A lower bound worked in full for H₂NBHCHO with B–N at 1.7 Å, (4e, 4o)

The model geometry is planar Cs, with these bond lengths in Å: C–O 1.21; B–C 1.61; B–N 1.38; C–H1 1.12; B–H2 1.20; N–H3 1.01; N–H4 1.01. Angles: N–B–C 114°, O–C–B 120°, H2–B–C 124°, H1–C–B 121°, H3–N–B 118°, H4–N–B 126°. Dihedrals: N–B–C–O 0°, H3–N–B–C 0°. From there B–N is set to 1.7 Å, the pieces moving rigidly. H is the Coulomb Hamiltonian of 4 electrons in the 4 natural orbitals of a ¹A′ CASSCF/6-31G solution, with 13 inner orbitals (12 a′, 1 a″) kept full.

Orbitals (Cs labels; main atomic weights):
1 (a′): σ(B–N); N 2p 50%, B 2p 26%
2 (a″): π(B–N); N 2p 83%, B 2p 15%
3 (a″): π*(B–N); B 2p 59%, N 2p 16%, non-valence 23%
4 (a′): σ*(B–N); B 2p 40%, N 2p 22%, B 2s 22%

With E_pq = Σ_σ a†_pσ a_qσ, and leaving out the constant energy of the nuclei and inner orbitals, H = Σ h_pq E_pq + ½ Σ (pq|rs)(E_pq E_rs − δ_qr E_ps). The integrals below, rounded to whole millihartrees (mEh), define this finite model, whose lower bounds say nothing about the continuum. Those not related to them by permutation symmetry are zero.
h₁₁ = −2252, h₂₂ = −1919, h₃₃ = −1308, h₄₄ = −1459, h₁₄ = 353, h₂₃ = 385
(11|11) = 646, (22|22) = 546, (33|33) = 453, (44|44) = 627, (11|22) = 512, (11|33) = 466, (11|44) = 614, (22|33) = 460, (22|44) = 491, (33|44) = 480
(12|12) = 47, (13|13) = 19, (14|14) = 164, (23|23) = 133, (24|24) = 24, (34|34) = 40
(11|14) = −116, (11|23) = −113, (12|13) = −9, (12|24) = −15, (12|34) = 38, (13|24) = 21, (13|34) = −2, (14|22) = −125, (14|23) = 115, (14|33) = −67, (14|44) = −91, (22|23) = −158, (23|33) = −99, (23|44) = −101, (24|34) = −7

Enclose its lowest singlet energy E by a trial state and a certificate short enough to check.

Energy bounds are rounded outwards (lower ones down, upper ones up), and floors on eigenvalues and the certificate's constant are rounded down. Gaps come from the printed energies.

The determinant Φ with occupations |2200⟩ has E₀ = 2h₁₁ + 2h₂₂ + (11|11) + (22|22) + 4(11|22) − 2(12|12) = −5196. These orthogonal functions have its spin:
E₃₂E₄₁Φ, with squared norm 4 and coupling to Φ −2(13|24) + 4(14|23) = 418
E₄₁²Φ/2, with coupling to Φ (14|14) = 164, lies −2h₁₁ + 2h₄₄ − (11|11) + (44|44) − 4(11|22) + 4(22|44) + 2(12|12) − 2(24|24) = 1529 above it
E₃₂²Φ/2, with coupling to Φ (23|23) = 133
E₃₁²E₄₂²Φ/4, with coupling to Φ 0
On Φ and these, H − E₀ has the lower triangle [0; 418, 6052; 164, 384, 1529; 133, 384, 0, 1001; 0, 418, 133, 164, 2582]. The coefficients 1, −0.06, −0.09, −0.11, 0.02 give E ≤ −5196 − 54.6106/1.035 ≤ −5248.76. Full CI, which is numerically exact, gives E ≤ −5251.784, so the correlation energy E₀ − E is 55.784 mEh.

On 4 electrons, H is a sum over pairs of K = (h + h′)/3 + v, where h and h′ act on the pair's two electrons and v is their repulsion. A singlet has on average 3 singlet and 3 triplet pairs. Each costs at least K's lowest eigenvalue for its spin (the D condition). The normalized pair 11 has 2×(−2252)/3 + 646 = −855.3, and 12 has (−2252 − 1919)/3 + 512 ± 47. Here are K's blocks, as rounded lower triangles, each with a floor on its eigenvalues that was proved by exact elimination.
Singlet 11, 14, 22, 23, 33, 44: [−855.3; 2.4, −459.0; 47.0, −21.2, −733.3; −12.7, 59.0, −42.0, −482.7; 19.0, −2.8, 133.0, 41.5, −419.0; 164.0, 37.7, 24.0, −9.9, 40.0, −345.7] ≥ −913.1
Singlet 12, 13, 24, 34: [−831.3; 6.3, −701.7; −22.3, 153.0, −611.0; 136.0, 48.7, 20.3, −402.3] ≥ −874.5
Triplet 12, 13, 24, 34: [−925.3; 24.3, −739.7; −7.7, −77.0, −659.0; −94.0, −52.7, 34.3, −482.3] ≥ −945.5
Triplet 14, 23: [−787.0; 17.0, −748.7] ≥ −793.5
So E ≥ −3×913.1 − 3×945.5 = −5575.8, a gap of 581% of the correlation energy.

Holes give the Q condition. The full shell has the Fock elements F₁₁ = −2252 + 646 + 2×512 − 47 + 2×466 − 19 + 2×614 − 164 = 1348, F₂₂ = −1919 + 546 + 2×512 − 47 + 2×460 − 133 + 2×491 − 24 = 1349, F₃₃ = −1308 + 453 + 2×466 − 19 + 2×460 − 133 + 2×480 − 40 = 1765, F₄₄ = −1459 + 627 + 2×614 − 164 + 2×491 − 24 + 2×480 − 40 = 2110, F₁₄ = −221 and F₂₃ = −284, and the energy tr(h + F) = −366. Its 4 holes have −F for h and the same repulsion, and form 3 singlet and 3 triplet pairs.
Singlet 11, 14, 22, 23, 33, 44: [−252.7; −59.9, −374.7; 47.0, −21.2, −353.3; −12.7, 59.0, −89.6, −445.0; 19.0, −2.8, 133.0, −6.1, −723.7; 164.0, −24.5, 24.0, −9.9, 40.0, −779.7] ≥ −839.1
Singlet 12, 13, 24, 34: [−340.0; −27.3, −552.7; −66.3, 153.0, −638.0; 136.0, 4.7, −13.3, −771.7] ≥ −811.6
Triplet 12, 13, 24, 34: [−434.0; −9.3, −590.7; 36.3, −77.0, −686.0; −94.0, −8.7, 0.7, −851.7] ≥ −872.5
Triplet 14, 23: [−702.7; 17.0, −711.0] ≥ −724.4
So E ≥ −366 − 3×839.1 − 3×872.5 = −5500.8, a gap of 446%.

Subtracting squares first does better. Let γ_pq = ⟨E_pq⟩ and Γ_pq,rs = Σ_στ ⟨a†_pσ a†_qτ a_sτ a_rσ⟩ = Γ_qp,sr = Γ_rs,pq in a real state, so that ⟨H⟩ = Σ h_pq γ_pq + ½ Σ (pr|qs) Γ_pq,rs. ‖B‖² is ⟨B†B⟩ summed over any spin components, P†_pq = a†_p↑a†_q↓ + a†_q↑a†_p↓ (one term if p = q), and T†_pq creates a normalized triplet pair.
s₁ = ‖T†₁₄‖² = 3 − 1.5γ₁₁ − 1.5γ₄₄ + 0.5Γ₁₄,₁₄ − 0.5Γ₁₄,₄₁
s₂ = ‖E₂₃ + 0.9E₁₄ + 0.23E₃₂ + 0.21E₄₁‖² = 0.0441γ₁₁ + 0.0529γ₂₂ + γ₃₃ + 0.81γ₄₄ + 0.8541Γ₁₄,₄₁ + 1.0529Γ₂₃,₃₂ + 0.378Γ₁₁,₄₄ + 0.834Γ₁₂,₄₃ + 1.8966Γ₁₃,₄₂ + 0.46Γ₂₂,₃₃
s₃ = ‖P†₁₁ + 0.3P†₂₂ + 0.13P†₄₄ + 0.07P†₃₃‖² = 1.1118 − γ₁₁ − 0.09γ₂₂ − 0.0049γ₃₃ − 0.0169γ₄₄ + 0.5Γ₁₁,₁₁ + 0.045Γ₂₂,₂₂ + 0.00245Γ₃₃,₃₃ + 0.00845Γ₄₄,₄₄ + 0.3Γ₁₁,₂₂ + 0.07Γ₁₁,₃₃ + 0.13Γ₁₁,₄₄ + 0.021Γ₂₂,₃₃ + 0.039Γ₂₂,₄₄ + 0.0091Γ₃₃,₄₄
s₄ = ‖P†₁₂ − 0.15P†₂₄ + 0.11P†₃₄‖² = 2.0692 − γ₁₁ − 1.0225γ₂₂ − 0.0121γ₃₃ − 0.0346γ₄₄ + 0.3γ₁₄ + 0.033γ₂₃ + Γ₁₂,₁₂ + Γ₁₂,₂₁ + 0.0225Γ₂₄,₂₄ + 0.0225Γ₂₄,₄₂ + 0.0121Γ₃₄,₃₄ + 0.0121Γ₃₄,₄₃ − 0.3Γ₁₂,₂₄ + 0.22Γ₁₂,₃₄ − 0.3Γ₁₂,₄₂ + 0.22Γ₁₂,₄₃ − 0.033Γ₂₄,₃₄ − 0.033Γ₂₄,₄₃
s₅ = ‖P†₂₂ − 0.24P†₂₃ + 0.13P†₃₃‖² = 1.1321 − 1.0576γ₂₂ − 0.0745γ₃₃ + 0.5424γ₂₃ + 0.5Γ₂₂,₂₂ + 0.0576Γ₂₃,₂₃ + 0.0576Γ₂₃,₃₂ + 0.00845Γ₃₃,₃₃ − 0.48Γ₂₂,₂₃ + 0.13Γ₂₂,₃₃ − 0.0624Γ₂₃,₃₃
s₆ = ‖E₁₃ + 0.49E₂₄ − 0.15E₁₂‖² = 0.0225γ₂₂ + γ₃₃ + 0.2401γ₄₄ − 0.3γ₂₃ + 0.0225Γ₁₂,₂₁ + Γ₁₃,₃₁ + 0.2401Γ₂₄,₄₂ − 0.3Γ₁₂,₃₁ − 0.147Γ₁₄,₂₂ + 0.98Γ₁₄,₃₂
s₇ = ‖E₁₄ + 0.31E₃₃ + 0.12E₄₁ + 0.11E₃₂‖² = 0.0144γ₁₁ + 0.0121γ₂₂ + 0.0961γ₃₃ + γ₄₄ + 0.0682γ₂₃ + 1.0144Γ₁₄,₄₁ + 0.0121Γ₂₃,₃₂ + 0.0961Γ₃₃,₃₃ + 0.24Γ₁₁,₄₄ + 0.22Γ₁₂,₄₃ + 0.0264Γ₁₃,₄₂ + 0.6944Γ₁₃,₄₃ + 0.0682Γ₂₃,₃₃
s₈ = ‖E₂₄ − 0.51E₁₃ − 0.14E₁₂‖² = 0.0196γ₂₂ + 0.2601γ₃₃ + γ₄₄ + 0.1428γ₂₃ + 0.0196Γ₁₂,₂₁ + 0.2601Γ₁₃,₃₁ + Γ₂₄,₄₂ + 0.1428Γ₁₂,₃₁ − 0.28Γ₁₄,₂₂ − 1.02Γ₁₄,₃₂
s₉ = ‖P†₂₂ − 0.31P†₁₁ + 0.12P†₃₃ + 0.01P†₄₄‖² = 1.1106 − 0.0961γ₁₁ − γ₂₂ − 0.0144γ₃₃ − 0.0001γ₄₄ + 0.04805Γ₁₁,₁₁ + 0.5Γ₂₂,₂₂ + 0.0072Γ₃₃,₃₃ + 0.00005Γ₄₄,₄₄ − 0.31Γ₁₁,₂₂ − 0.0372Γ₁₁,₃₃ − 0.0031Γ₁₁,₄₄ + 0.12Γ₂₂,₃₃ + 0.01Γ₂₂,₄₄ + 0.0012Γ₃₃,₄₄

In ⟨H⟩ − 109.7s₁ − 178s₂ − 193s₃ − 95s₄ − 199.7s₅ − 88.5s₆ − 175s₇ − 59.3s₈ − 43s₉, these coefficients change:
constant: −3×109.7 − 1.1118×193 − 2.0692×95 − 1.1321×199.7 − 1.1106×43 ≥ −1014.09
γ₁₁: −2252 + 1.5×109.7 − 0.0441×178 + 193 + 95 − 0.0144×175 + 0.0961×43 ≈ −1805.69
γ₂₂: −1919 − 0.0529×178 + 0.09×193 + 1.0225×95 + 1.0576×199.7 − 0.0225×88.5 − 0.0121×175 − 0.0196×59.3 + 43 ≈ −1564.98
γ₃₃: −1308 − 178 + 0.0049×193 + 0.0121×95 + 0.0745×199.7 − 88.5 − 0.0961×175 − 0.2601×59.3 + 0.0144×43 ≈ −1589.15
γ₄₄: −1459 + 1.5×109.7 − 0.81×178 + 0.0169×193 + 0.0346×95 − 0.2401×88.5 − 175 − 59.3 + 0.0001×43 ≈ −1687.63
γ₁₄: 706 − 0.3×95 = 677.5
γ₂₃: 770 − 0.033×95 − 0.5424×199.7 + 0.3×88.5 − 0.0682×175 − 0.1428×59.3 ≈ 664.69
Γ₁₁,₁₁: 323 − 0.5×193 − 0.04805×43 ≈ 224.43
Γ₁₂,₁₂: 512 − 95 = 417
Γ₁₂,₂₁: 47 − 95 − 0.0225×88.5 − 0.0196×59.3 ≈ −51.15
Γ₁₃,₃₁: 19 − 88.5 − 0.2601×59.3 ≈ −84.92
Γ₁₄,₁₄: 614 − 0.5×109.7 = 559.15
Γ₁₄,₄₁: 164 + 0.5×109.7 − 0.8541×178 − 1.0144×175 ≈ −110.7
Γ₂₂,₂₂: 273 − 0.045×193 − 0.5×199.7 − 0.5×43 ≈ 142.97
Γ₂₃,₂₃: 460 − 0.0576×199.7 ≈ 448.5
Γ₂₃,₃₂: 133 − 1.0529×178 − 0.0576×199.7 − 0.0121×175 ≈ −68.04
Γ₂₄,₂₄: 491 − 0.0225×95 ≈ 488.86
Γ₂₄,₄₂: 24 − 0.0225×95 − 0.2401×88.5 − 59.3 ≈ −58.69
Γ₃₃,₃₃: 226.5 − 0.00245×193 − 0.00845×199.7 − 0.0961×175 − 0.0072×43 ≈ 207.21
Γ₃₄,₃₄: 480 − 0.0121×95 ≈ 478.85
Γ₃₄,₄₃: 40 − 0.0121×95 ≈ 38.85
Γ₄₄,₄₄: 313.5 − 0.00845×193 − 0.00005×43 ≈ 311.87
Γ₁₁,₂₂: 47 − 0.3×193 + 0.31×43 = 2.43
Γ₁₁,₃₃: 19 − 0.07×193 + 0.0372×43 ≈ 7.09
Γ₁₁,₄₄: 164 − 0.378×178 − 0.13×193 − 0.24×175 + 0.0031×43 ≈ 29.76
Γ₁₂,₂₄: −30 + 0.3×95 = −1.5
Γ₁₂,₃₁: −18 + 0.3×88.5 − 0.1428×59.3 ≈ 0.08
Γ₁₂,₃₄: 42 − 0.22×95 = 21.1
Γ₁₂,₄₂: −250 + 0.3×95 = −221.5
Γ₁₂,₄₃: 230 − 0.834×178 − 0.22×95 − 0.22×175 ≈ 22.15
Γ₁₃,₄₂: 230 − 1.8966×178 − 0.0264×175 ≈ −112.21
Γ₁₃,₄₃: −134 − 0.6944×175 = −255.52
Γ₁₄,₂₂: −30 + 0.147×88.5 + 0.28×59.3 ≈ −0.39
Γ₁₄,₃₂: 42 − 0.98×88.5 + 1.02×59.3 ≈ 15.76
Γ₂₂,₂₃: −316 + 0.48×199.7 ≈ −220.14
Γ₂₂,₃₃: 133 − 0.46×178 − 0.021×193 − 0.13×199.7 − 0.12×43 ≈ 15.95
Γ₂₂,₄₄: 24 − 0.039×193 − 0.01×43 ≈ 16.04
Γ₂₃,₃₃: −198 + 0.0624×199.7 − 0.0682×175 ≈ −197.47
Γ₂₄,₃₄: −202 + 0.033×95 ≈ −198.87
Γ₂₄,₄₃: −14 + 0.033×95 ≈ −10.87
Γ₃₃,₄₄: 40 − 0.0091×193 − 0.0012×43 ≈ 38.19
Sharing each, unrounded, among its equal moments gives new integrals, and a new K.
Singlet 11, 14, 22, 23, 33, 44: [−754.92; −4.36, −715.99; 2.43, −0.27, −757.39; −12.73, 45.88, 1.00, −670.91; 7.09, −2.83, 15.95, 17.04, −645.01; 29.76, 30.99, 16.04, −9.90, 38.19, −501.35] ≥ −760.25
Singlet 12, 13, 24, 34: [−757.71; −2.18, −750.54; 1.42, −18.11, −654.02; 21.62, −16.84, 5.92, −574.56] ≥ −760.24
Triplet 12, 13, 24, 34: [−655.40; −2.26, −580.69; −2.92, 94.11, −536.65; −0.52, 12.84, 16.78, −652.26] ≥ −655.49
Triplet 14, 23: [−494.59; 30.12, −534.84] ≥ −550.95
So E ≥ −1014.09 − 3×760.25 − 3×655.49 = −5261.31, a gap of 17%, and with the short trial state −5261.31 ≤ E ≤ −5248.76.

What each square buys, with the weights optimized afresh each time:
square | E ≥ with those up to it | E ≥ with all but it
s₁ | −5476 | −5355.8
s₂ | −5404.3 | −5372.2
s₃ | −5370.9 | −5351.0
s₄ | −5331.7 | −5364.4
s₅ | −5283.0 | −5307.2
s₆ | −5272.1 | −5280.2
s₇ | −5265.8 | −5272.1
s₈ | −5264.7 | −5265.6
s₉ | −5261.1 | −5264.7

A semidefinite program over all squares of aa, a†a† and a†a (DQG) certifies −5253.042 (a gap of 2.3%, in 0.03 s). Adding T1 and T2′, the sums of two squares of cubic operators whose three-electron terms cancel, gives −5251.990 (a gap of 0.37%, in 0.08 s).